Periodic minorants for the fluxonium potential φ² − 6 cos φ + 0.6 cos 2φ

A Josephson junction shunted by an inductor, at zero flux, has H = 4n² + V in units of its charging energy, with V = φ² − 6 cos φ + 0.6 cos 2φ. Here n = −i d/dφ, and φ runs over the whole line. Bound the two lowest levels, E₀ and E₁.

Bounds, including those on π² and E₁ − E₀, are rounded outwards (lower ones down, upper ones up). Gaps come from the printed numbers.

Replacing the cosines by −6.6 leaves an oscillator of frequency 4, so E₀ ≥ −4.60 and E₁ ≥ −0.60. To do better, take a whole number M, put z = cos(φ/M), and keep the first J of the positive terms in φ² = M²[2(1 − z) + (1/3)(1 − z)² + (4/45)(1 − z)³ + …], for |φ| ≤ πM. Neumann cuts at ±πM only lower the levels, so in each parity the lesser of the inner level and the least V outside is a lower bound. With M = 2, V > 32.6 outside, as π² > 9.8, and J = 1 gives V ≥ 4.8z⁴ − 16.8z² − 8z + 14.6 inside. The inner problem's lowest even and odd states ψ have the sign of a factor G, so μₜ = ∫zᵗGψ dφ are moments of a positive measure (Handy and Bessis). Write (H − E)Gh(z) = GR, with primes for d/dz. Then ∫GRψ dφ = 0 is their recursion.
For E₀, with G = 1 and μ₀ = 1:
  R = (z² − 1)h″ + zh′ + (4.8z⁴ − 16.8z² − 8z + 14.6 − E)h
  4.8μₜ₊₄ − 16.8μₜ₊₂ − 8μₜ₊₁ + [0.2(5t² + 73) − E]μₜ − t(t − 1)μₜ₋₂ = 0
  μ₄ = (−73 + 5E + 40μ₁ + 84μ₂)/24
  μ₅ = (−78μ₁ + 5Eμ₁ + 40μ₂ + 84μ₃)/24
  μ₆ = (−491 + 35E + 280μ₁ + 402μ₂ + 10Eμ₂ + 80μ₃)/48
At E = −2.12,
  h = z⁴ − z³ + z² − 0.31z + 0.126
  h′ = 4z³ − 3z² + 2z − 0.31
  h″ = 12z² − 6z + 2
  R = 4.8z⁸ − 4.8z⁷ − 12z⁶ + 7.312z⁵ + 24.5248z⁴ − 28.512z³ + 9.0832z² − 0.5012z + 0.10672
R is positive for −1 < z < 1, with minimum 0.011 at z ≈ 0.743. As h > 0 too, the local energy E + R/h exceeds E, and E₀ > −2.12 (Barta).
For E₁, with G = sin(φ/4) and μ₀ = 1:
  R = (z² − 1)h″ + (2z + 1)h′ + (4.8z⁴ − 16.8z² − 8z + 14.85 − E)h
  4.8μₜ₊₄ − 16.8μₜ₊₂ − 8μₜ₊₁ + [0.05(20t² + 20t + 297) − E]μₜ + tμₜ₋₁ − t(t − 1)μₜ₋₂ = 0
  μ₄ = (−297 + 20E + 160μ₁ + 336μ₂)/96
  μ₅ = (−20 − 337μ₁ + 20Eμ₁ + 160μ₂ + 336μ₃)/96
  μ₆ = (−1999 + 140E + 1040μ₁ + 1518μ₂ + 40Eμ₂ + 320μ₃)/192
At E = 4.62,
  h = z⁶ + 2z⁵ + 2.6z⁴ + 2.9z³ + 2.5z² + 1.27z + 0.367
  h′ = 6z⁵ + 10z⁴ + 10.4z³ + 8.7z² + 5z + 1.27
  h″ = 30z⁴ + 40z³ + 31.2z² + 17.4z + 5
  R = 4.8z¹⁰ + 9.6z⁹ − 4.32z⁸ − 27.68z⁷ + 4.55z⁶ + 23.036z⁵ − 4.8404z⁴ − 6.469z³ + 1.7494z² + 0.1961z + 0.02441
R is positive for −1 < z < 1, with minimum 0.011 at z ≈ 0.850. Also h > 0, so E₁ > 4.62.

The table has the best bounds found for other M and J too, each with an exactly checked h. Diagonalization guides the choice of M, E and the highest moment, and the times leave out the lower orders run first. The gap is from E₀'s lower bound to its best upper bound, which is given below, relative to E₁ − E₀ ≈ 6.76.

M | J | highest moment in either parity | E₀ ≥ | E₁ ≥ | gap | seconds
2 | 1 | 16 | −2.021 | 4.63 | 0.0033 | 0.3
2 | 2 | 16 | −2.0007 | 4.743 | 3.2×10⁻⁴ | 0.3
3 | 1 | 20 | −2.0085 | 4.705 | 0.0015 | 0.5
3 | 3 | 24 | −1.998569 | 4.75929 | 5.0×10⁻⁶ | 0.7
4 | 4 | 32 | −1.99853592 | 4.7596540 | 6.7×10⁻⁸ | 2
5 | 8 | 40 | −1.9985374 | 4.75966059 | 2.9×10⁻⁷ | 3

For M = 3 and J = 3 the potential is 19.2z⁶ − 28.8z⁴ − 24.8z³ + 16.2z² − 8.4z + 21.2. Moments up to z⁸, z¹², z¹⁶, z²⁰ and z²⁴ give E₀ ≥ −3.2, −2.011, −2.0004, −1.998576 and −1.998569.

From above, a Gaussian of variance v, and φ times it, have the energies
  1/v + v − 6 exp(−0.5v) + 0.6 exp(−2v)
  3/v + 3v − 6(1 − v) exp(−0.5v) + 0.6(1 − 4v) exp(−2v)

oscillator states of each parity | v | E₀ ≤ | E₁ ≤
1 | 0.5 | −1.952 | 4.95
4 | 0.7 | −1.998521 | 4.759682
12 | 0.5 | −1.99853547 | 4.75966071
45 | 0.4 | −1.99853547 | 4.75966071

So the best bounds put the transition energy E₁ − E₀ in [6.75819606, 6.75819663].